Completing the square for H₈⁷⁺ as a 4-pointed star

Nuclei 1–4 (charge 1) are at height z = 0, 0.56 from the z axis, at azimuths 0°, 90°, 180° and 270°; nuclei 5–8 (charge 1) are at height z = 0, 0.88 from the z axis, at azimuths 45°, 135°, 225° and 315°. They are held fixed. An electron in ℝ³, at distances r₁, …, r₈ from them, has H = −½Δ − 1/r₁ − … − 1/r₈ in atomic units. We bound its ground energy E from below by an inequality that holds point by point.

Bounds are rounded outwards (lower ones down, upper ones up). Gaps, and the percentages of them closed, come from the printed numbers.

For any real vector field F, ‖∇ψ + Fψ‖² ≥ 0 shows that E is at least the infimum of W = V + ½div F − ½|F|², V being H's potential. With unit vectors uᵢ pointing away from the nuclei, div uᵢ = 2/rᵢ. So F = u₁ + u₂ + u₃ + u₄ + u₅ + u₆ + u₇ + u₈ cancels V exactly, but reaches |F| = 8 far away and proves only E ≥ −32.

The point group D₄h makes the sites within {1–4} and {5–8} equivalent. The distances are
site | to 1 | to 2 | to 3 | to 4 | to 5 | to 6 | to 7 | to 8
1 | 0 | 0.792 | 1.12 | 0.792 | 0.625 | 1.34 | 1.34 | 0.625
5 | 0.625 | 0.625 | 1.34 | 1.34 | 0 | 1.24 | 1.76 | 1.24

Keep those cusps but let F = Σ fᵢuᵢ weaken with tᵢ = rᵢ/(rᵢ + 0.8). Then V + ½div F = Σ [(fᵢ − Zᵢ)/rᵢ + ½uᵢ·∇fᵢ], Zᵢ being the charges. Tuning the coefficients, and then searching among round ones nearby, gives
f₁ = 1 − 2.5t₁ − 0.5t₁² + 2t₁(t₂+t₄) + 0.5t₁t₃ + 0.5t₁(t₅+t₈) + t₁(t₆+t₇),
f₅ = 1 − 1.5t₅ − 3.5t₅² − t₅(t₃+t₄) + 0.5t₅(t₆+t₈) + 0.5t₅t₇,
and the others by symmetry. Far away every t is 1, so Σ fᵢ = 4×5.5 + 4×(−4.5) = 4 and W = −8. At some nearer points, in floating point, with W from the two rounded columns before it:
point | all tᵢ | all fᵢ | V + ½div F | ½F² | W
centroid | 0.41 0.41 0.41 0.41 0.52 0.52 0.52 0.52 | 1.30 1.30 1.30 1.30 −0.77 −0.77 −0.77 −0.77 | −8.271 | 0.000 | −8.271
midway 1–5 | 0.28 0.44 0.60 0.57 0.28 0.61 0.66 0.54 | 1.38 1.43 1.49 1.39 0.23 −1.29 −1.50 −0.97 | −7.244 | 0.939 | −8.183
midway 1–2 | 0.33 0.33 0.53 0.53 0.38 0.55 0.61 0.55 | 1.31 1.31 1.33 1.33 −0.14 −0.91 −1.20 −0.91 | −8.076 | 0.156 | −8.232
midway 5–6 | 0.51 0.07 0.51 0.60 0.44 0.44 0.63 0.63 | 1.23 1.11 1.23 1.47 −0.44 −0.44 −1.25 −1.25 | −6.269 | 2.341 | −8.610
midway 1–6 | 0.46 0.24 0.43 0.52 0.47 0.46 0.58 0.59 | 1.26 1.25 1.27 1.34 −0.57 −0.48 −1.01 −1.04 | −8.099 | 0.007 | −8.106
At a nucleus W stays finite, but can depend on the direction of approach: −7.86 ± 0.69 at 1 and −7.89 ± 0.08 at 5. The lowest value that a search finds is −8.691, at the distances 0.37, 0.85, 1.1, 0.85, 0.73, 1.4, 1.3, 0.73 from the nuclei. Points prove nothing between them, so interval arithmetic covers space, up to symmetry, with about 90000 boxes, and proves W ≥ −8.7 in all of them and beyond. Hence E ≥ −8.7.

W is concave in the coefficients, so tuning them is a convex problem. The proved floors below come from unrounded coefficients, tuned with a penalty on their size and a margin far away to spare boxes; the last column is the optimum without those, on sample points and uncertified. If ten million boxes give no proof, the penalty is raised, and the table counts only the last try. Gaps are measured from the top of −8.3413 ≤ E ≤ −8.3401, which 19 Sturmian shells give in 2.8 s.
terms in fᵢ | coefficients | E ≥ | gap/(−E) | boxes | time | optimum
tᵢ | 2 | −11 | 32% | 2000 | 0.3 s | −11.0
up to tᵢ² | 4 | −9.46 | 13% | 400000 | 1.3 s | −9.44
up to tᵢ⁴ | 8 | −8.94 | 7.2% | 500000 | 1.6 s | −8.90
up to tᵢ², tᵢtⱼ | 12 | −8.418 | 0.93% | 7000000 | 46 s | −8.410
up to tᵢ³, tᵢtⱼ | 14 | −8.384 | 0.53% | 7000000 | 44 s | −8.383
up to tᵢ⁴, tᵢtⱼ, tᵢ²tⱼ, tᵢtⱼ² | 32 | −8.377 | 0.44% | 3000000 | 18 s | −8.345

From the optimum −9.44, two more powers of tᵢ close 49% of the gap, and the products tᵢtⱼ instead close 94%. In the second row, 93% of the optimum's Lagrange multipliers sit within 0.04 of {1–4}, where W swings over −8.37 ± 1.07 with the direction. With the products that swing is ± 0.17. Leaving out one product and its symmetric partners lowers the optimum −8.410 to −8.504 for t₁t₅ (0.625 apart), −8.470 for t₅t₆ (1.24 apart), −8.443 for t₁t₃ (1.12 apart) and −8.437 for t₁t₆ (1.34 apart), but widens the fourth row's optimal gap by under a fifth for t₁t₂ (0.792 apart) or t₅t₇ (1.76 apart).